Exactly solvable pieces for the mixed-spin (2, 5/2) Heisenberg model on a partly bond-decorated star lattice, J = (1, 1)

Spins 2 (A sites) and 5/2 (B sites) sit on the infinite star lattice with an extra site on each bond of one kind. Its 2D cell has nine sites (A1 to A6, B1 to B3), and B1(1,0) is B1 shifted by (1,0) cells. Each cell's twelve bonds form two symmetry classes:
class 1, J₁ = 1: A1–A2, A1–A3, A2–A3, A4–A5, A4–A6, A5–A6 (original bonds, making triangles)
class 2, J₂ = 1: A1–B3, A2–B2, A3–B1, A4–B2, A5–B1(1,0), A6–B3(0,1) (making three-site paths)
H = Σ J Sᵢ·Sⱼ counts each bond once, with ħ = 1. Bound the ground-state energy per site, e.

Decimal bounds are rounded outwards (lower ones down, upper ones up). Gaps and percentages come from the printed numbers.

Let cₖ be the mean of ⟨S·S⟩ over class k. The classes have 2/3 and 2/3 bonds per site, so e = (2/3)c₁ + (2/3)c₂. An operator inequality on a small piece, averaged over its symmetry copies, constrains c₁ and c₂ in any state. Minimizing e under such constraints gives a lower bound. A piece's sites are numbered as listed, and a sum of spins shares its letter with its quantum number.

Single bonds allow −6 ≤ c₁ ≤ 4 for spins 2 and 2 and −7 ≤ c₂ ≤ 5 for spins 2 and 5/2, so e ≥ −26/3, with the optimum c = (−6, −7).

Stars.
(a) On the two-arm star {B1, A3, A5(−1,0)}, K = S₂+S₃ and T = S₁+K give S₁·K = (1/2)T(T+1) − (1/2)K(K+1) − 35/8, with minimum −25/2 at (K, T) = (4, 3/2) (next −10 at (3, 1/2) and (4, 5/2), then −17/2 at (3, 3/2)). Its two bonds of class 2 give 2c₂ ≥ −25/2, which the last optimum's −14 violates.
(b) On the three-arm star {A1, A2, A3, B3}, K = S₂+S₃+S₄ and T = S₁+K give S₁·K = (1/2)T(T+1) − (1/2)K(K+1) − 3, with minimum −15 at (K, T) = (13/2, 9/2) (next −13 at (11/2, 7/2), then −11 at (9/2, 5/2)). Its bonds 1–2, 1–3 (class 1) and 1–4 (class 2) give 2c₁ + c₂ ≥ −15, which the last optimum's −19 violates.
By (a) and (b), e = (1/6)(2c₂) + (1/3)(2c₁ + c₂) ≥ −25/12 − 5 = −85/12, now at c = (−35/8, −25/4).

Simplices.
(c) On the triangle {A1, A2, A3}, T = S₁+S₂+S₃ gives S₁·S₂ + S₁·S₃ + S₂·S₃ = (1/2)T(T+1) − 9, with minimum −9 at T = 0 (next −8 at 1, then −6 at 2). Its three bonds of class 1 give 3c₁ ≥ −9, which the last optimum's −105/8 violates.
By (a) and (c), e = (1/3)(2c₂) + (2/9)(3c₁) ≥ −25/6 − 2 = −37/6, now at c = (−3, −25/4).

Pieces with weighted inner bonds.
(d) On the tailed triangle {A1, B3, A2, A3}, K = S₃+S₄, L = S₂+K and T = S₁+L give 3S₁·L + 2S₃·S₄ = (3/2)T(T+1) − (3/2)L(L+1) + K(K+1) − 21, with minimum −39 at (K, L, T) = (2, 9/2, 5/2) and (3, 11/2, 7/2) (next −37 at (1, 7/2, 3/2) and (4, 13/2, 9/2)). Its bonds 1–3, 1–4, 3–4 (class 1) and 1–2 (class 2), counted with their weights, give 8c₁ + 3c₂ ≥ −39, which the last optimum's −171/4 violates.
By (a) and (d), e = (5/24)(2c₂) + (1/12)(8c₁ + 3c₂) ≥ −125/48 − 13/4 = −281/48, now at c = (−81/32, −25/4).

Trial states give upper bounds.
Point the spins in a plane, with A1 at 0°, A2 at 120°, A3 at 240°, A4 at 120°, A5 at 240°, A6 at 0°, B1 at 60°, B2 at 300°, B3 at 180° in every cell. Then c₁ = 4cos 120° and c₂ = 5cos 180°, so e ≤ −14/3 < −4.6666.
Put A3, A5, B2 and B3 down and A1, A2, A4, A6 and B1 up in every cell. Then 4 of 6 and 6 of 6 bonds are antiparallel, so c = (−4/3, −5) and e ≤ −38/9 < −4.2222.
On each antiparallel bond, with i up and j down, now apply exp(−2iθ SˣᵢSʸⱼ), and write s = sin θ, u = cos θ. These gates commute, and a partner of spin S shortens a site's mean spin by u^(2S). Summing 2S over a site's partners gives m = 9 (A1, A2, A4, A6), 13 (A3, A5) and 8 (B1, B2, B3). With g = uᵐ⁻¹, a gated bond's ⟨S·S⟩ is multiplied by gᵢgⱼ + s(gᵢ + gⱼ), and any other's by u^(2S) for each partner that its ends don't share:
  c₁ = (4/3)u¹⁰ − (8/3)u²⁰ − (8/3)su⁸ − (8/3)su¹²
  c₂ = −(10/3)u¹⁵ − (5/3)u¹⁹ − 5su⁷ − (10/3)su⁸ − (5/3)su¹²
At s = 0.12, c ≈ (−1.6619, −5.5730) and e ≤ −4.8232.
Or isolate the two-arm stars {B3, A1, A6(0,−1)}, {B2, A2, A4} and {B1, A3, A5(−1,0)}, repeated in every cell. Rotation-averaged ground states make all other bonds vanish. On {B3, A1, A6(0,−1)}, the levels are those of (a). So e ≤ (−3 × 25/2)/9 = −25/6 < −4.1666.

Each row keeps the pieces above it, except in the last column. Gaps run from the exact fractions above to the −4.8232 of the gated state, relative to its magnitude.
pieces added | inequalities kept for these pieces (the strongest for each left side) | e ≥ | gap | e ≥ from these and single bonds
single bonds | 4 | −8.6667 | 80% | −8.6667
stars | 4 | −7.0834 | 47% | −7.0834
simplices | 1 | −6.1667 | 28% | −6.6667
pieces with weighted inner bonds | 10 | −5.8542 | 21% | −6.1667
The last column also rests on:
  for simplices, e = (2/3)c₂ + (2/9)(3c₁) ≥ −14/3 − 2 = −20/3
  for pieces with weighted inner bonds, e = (5/12)c₂ + (1/12)(8c₁ + 3c₂) ≥ −35/12 − 13/4 = −37/6
Of the inequalities kept in all rows together, eleven aren't printed above, as no bound in the table needs them.

So −5.8542 ≤ e ≤ −4.8232. The gated state leaves slack 1.3540 in (a) and 8.9858 in (d). Multiplied by 5/24 and 1/12, that is 27% and 73% of the gap of 1.0310. With e ≤ −4.8232, the inequalities above force −3.000 ≤ c₁ ≤ −0.984; −6.250 ≤ c₂ ≤ −4.234.

Varying J₂ alone needs no new inequality. The bound is then a broken line:
J₂ | optimal c | e ≥
0 to 3/8 | (−3, −5) | −2 − (10/3)J₂
3/8 to 2 | (−81/32, −25/4) | −27/16 − (25/6)J₂